Forces and potentials from energy bounds for ¹A′ and ³A′ in He₂H³⁺ (triangle with sides R and 3R/2 at 60°, R = 1.25 bohr)

Two electrons move in the continuum around fixed nuclei: He(1) is a distance R from H and He(2) is 3R/2 from it, at an angle of 60°, where R = 1.25. In atomic units Ĥ = h₁ + h₂ + 1/r₁₂, with h = −∇²/2 − 2/r_He(1) − 1/r_H − 2/r_He(2). Energies omit the nuclear repulsion, 2/1.25 + 4/1.6536 + 2/1.875 ≈ 5.086. The point group is Cs, with He(1) at (0.75, 0, 0), H at (0.13, −1.08, 0) and He(2) at (−0.81, 0.54, 0). In each of the sectors ¹A′ (totally symmetric) and ³A′, the levels are E₀ ≤ E₁ ≤ …, with each multiplet counted once. What does an enclosure of E₀ prove about the exact state?

Bounds are rounded outwards (lower ones and ρ down, upper ones up), and the factor 2λ + 2c − s is rounded up. Relative widths come from the printed numbers.

Certified lower bounds on the levels of h include −4.226 (1a′), −3.451 (2a′), −2.440 (3a′) and −1.702 (4a′). Their sums bound the levels of Ĥ, as the repulsion is positive. Bazley's projection, 1/r₁₂ ≥ (Q r₁₂ Q)⁻¹ with Q spanned by the pairs of 40 orbitals, restores part of it:

sector | some low configurations without repulsion | Bazley's E₀ ≥ | Bazley's E₁ ≥
¹A′ | (1a′)² −8.452, 1a′ 2a′ −7.677, (2a′)² −6.902 | −7.561 | −6.643
³A′ | 1a′ 2a′ −7.677, 1a′ 3a′ −6.666, 1a′ 4a′ −5.928 | −7.082 | −6.068

A normalized ψ of K correlated Gaussians has λ = ⟨Ĥ⟩ and r = (Ĥ − λ)ψ. Even with half its kinetic energy, h is certified to stay above −6.5. So with T the electrons' kinetic energy and any s > 0, Ĥ + c ≥ (T + s)/2 for c = 13 + s/2. Given ρ ≤ E₁ and μ ≥ ⟨r|(Ĥ + c)⁻¹|r⟩, the weighted Temple inequality bounds λ − E₀ by ε = μ(ρ + c)/(ρ − λ). Where Bazley's bound on E₀ is closer, ε is the distance to that. The part χ of ψ orthogonal to the exact state lies above ρ and has ⟨χ|Ĥ − E₀|χ⟩ ≤ ε, so ‖χ‖² ≤ b = ε/(ρ − λ) and ⟨χ|T|χ⟩ ≤ τ = 2ε + (2λ + 2c − s)b. By hydrogen's inequality ⟨χ|1/r|χ⟩ ≤ ‖χ‖‖∇χ‖, its 1/r₁₂ is at most √(bτ), and its Σ1/r over both electrons twice that. For an operator A ≥ 0, √⟨A⟩ obeys the triangle inequality, so the exact mean lies between the two values (√⟨ψ|A|ψ⟩ ± √⟨χ|A|χ⟩)², once the larger is divided by 1 − b. Each step is rounded outwards, with μ covering the rounding of λ, and each ± has one more unit in its last digit for the rounding of the root before it.

¹A′ has ρ = −6.643, s = 2 and c = 14. Some smaller bases give:

K | λ | μ | ε | b | τ | √(T in ψ) ± √τ | exact T
32 | −7.5254 | 0.00680 | 0.0356 | 0.0404 | 0.514 | 1.847 ± 0.718 | [1.2, 6.9]
64 | −7.52767 | 0.00105 | 0.00874 | 0.00988 | 0.126 | 1.848 ± 0.356 | [2.2, 5.0]
128 | −7.528035 | 0.000117 | 0.000973 | 0.00110 | 0.0140 | 1.848 ± 0.120 | [2.98, 3.88]

At K = 256 (44 s), λ = −7.528073 and μ = 1.45×10⁻⁵. Rounding up, ε = 0.000121, b = 0.000121/0.885073 = 0.000137, τ = 2·0.000121 + 10.95·0.000137 = 0.00175 and √(bτ) = 0.000490.

A | mean in ψ | its root ± √(bound in χ) | exact mean | relative width
T | 3.41382 | 1.8477 ± 0.0420 | [3.26, 3.58] | 9.4%
1/r₁₂ | 0.81122 | 0.9007 ± 0.0223 | [0.771, 0.853] | 10%
Σ1/r_He(1) | 2.76512 | 1.6629 ± 0.0315 | [2.66, 2.88] | 8.0%
Σ1/r_H | 1.58696 | 1.2597 ± 0.0315 | [1.50, 1.67] | 11%
Σ1/r_He(2) | 2.31796 | 1.5225 ± 0.0315 | [2.22, 2.42] | 8.6%

³A′ has ρ = −6.068, s = 2 and c = 14. Some smaller bases give:

K | λ | μ | ε | b | τ | √(T in ψ) ± √τ | exact T
32 | −7.0707 | 0.00352 | 0.0113 | 0.0113 | 0.157 | 2.117 ± 0.398 | [2.9, 6.4]
64 | −7.07209 | 0.000529 | 0.00418 | 0.00417 | 0.0579 | 2.117 ± 0.242 | [3.5, 5.6]
128 | −7.072267 | 6.21×10⁻⁵ | 0.000491 | 0.000489 | 0.00679 | 2.1167 ± 0.0826 | [4.13, 4.84]

At K = 256 (45 s), λ = −7.0722875 and μ = 8.39×10⁻⁶. Rounding up, ε = 0.0000663, b = 0.0000663/1.0042875 = 6.61×10⁻⁵, τ = 2·0.0000663 + 11.86·6.61×10⁻⁵ = 0.000917 and √(bτ) = 0.000247.

A | mean in ψ | its root ± √(bound in χ) | exact mean | relative width
T | 4.48052 | 2.1167 ± 0.0304 | [4.35, 4.62] | 6.0%
1/r₁₂ | 0.58715 | 0.7663 ± 0.0159 | [0.563, 0.612] | 8.3%
Σ1/r_He(1) | 2.65274 | 1.6287 ± 0.0224 | [2.58, 2.73] | 5.7%
Σ1/r_H | 1.45600 | 1.2066 ± 0.0224 | [1.40, 1.52] | 8.2%
Σ1/r_He(2) | 2.68924 | 1.6399 ± 0.0224 | [2.61, 2.77] | 5.9%

The total energy E is E₀ ∈ [λ − ε, λ] plus the centres' own [5.0856, 5.0857]. The virial theorem gives the force on a uniform stretch, −R dE/dR = E + ⟨T⟩:

state | E | E + ⟨T⟩ | dE/dR | the frame tends to
¹A′ | [−2.4426, −2.4423] | [0.8174, 1.1377] | [−0.92, −0.65] | expand
³A′ | [−1.9868, −1.9865] | [2.3632, 2.6335] | [−2.11, −1.89] | expand

The exact means are ordered (with overlapping ones in braces) as follows.
T: ¹A′ < ³A′
1/r₁₂: ³A′ < ¹A′
Σ1/r_He(1): {³A′, ¹A′}
Σ1/r_H: {³A′, ¹A′}
Σ1/r_He(2): ¹A′ < ³A′